Which solvable potential comes closest to an algebraically screened charge?

In the continuum in three dimensions, H = −½∇² + V(r) in atomic units, with V(r) = −1/(r(1 + 0.2r)³). With n radial nodes, bound the level (n = 0, ℓ = 0) by pointwise comparison with solvable potentials. Errors, in brackets, are relative to the binding energy.

Bounds are rounded outwards (lower ones down, upper ones up). Errors and the gap come from the printed numbers.

Let U be V plus the centrifugal term. If U − W ≥ c everywhere, min–max puts each level above c plus W's level, and U − W ≤ c puts it below. Each c is proved in interval arithmetic, for rounded parameters. Only some of the forms tried are listed. On each side the last is the best, leaving aside any that barely improves on a simpler one. Errors are measured from the middle of the node count's interval.

For n = 0, ℓ = 0, U = −1/(r(1 + 0.2r)³), and a validated node count gives −0.13373 < E < −0.13372.
- The Eckart form, W = ½[s(s − 1)α²/sinh²(αr) − bα coth(αr)], has the level ½[−b²/(2n + 2s)² − α²(n + s)²] if b > 2α(n + s)². With α = 0.53, s = 0.99 and b = 1.91: W = −0.001390455/sinh²(0.53r) − 0.50615 coth(0.53r) and U − W ≥ 0.46276, tightest at r ≈ 1.9. Adding ½[−(1.91/1.98)² − 0.5247²] ≈ −0.60293 gives E ≥ −0.1402 (4.8%).
- The Coulomb form, W = ½[s(s − 1)/r² − b/r], has the level ½[−b²/(2n + 2s)²]. With s = 1 and b = 1.65: W = −0.825/r and U − W ≤ 0.2505, tightest at r ≈ 1.2. Adding ½[−(1.65/2)²] ≈ −0.3403 gives E ≤ −0.089 (33%).
- Eckart, with α = 0.44, s = 1 and b = 1.86: W = −0.4092 coth(0.44r) and U − W ≤ 0.4107, tightest at r ≈ 0.95 and ∞. Adding ½[−(1.86/2)² − 0.44²] ≈ −0.5293 gives E ≤ −0.118 (12%).
- From above, the search found no gain from moving s away from 1 in the Coulomb form.
The gap is 17%. This is how far the two best curves lie from U:
r | 0.33 | 0.8 | 1.7 | 3.1 | 5.2
probability inside r | 2% | 15% | 51% | 85% | 98%
Eckart, below | 0.0040 | 0.0081 | 0.0002 | 0.0071 | 0.0249
Eckart, above | 0.0743 | 0.0014 | 0.0097 | 0.0202 | 0.0156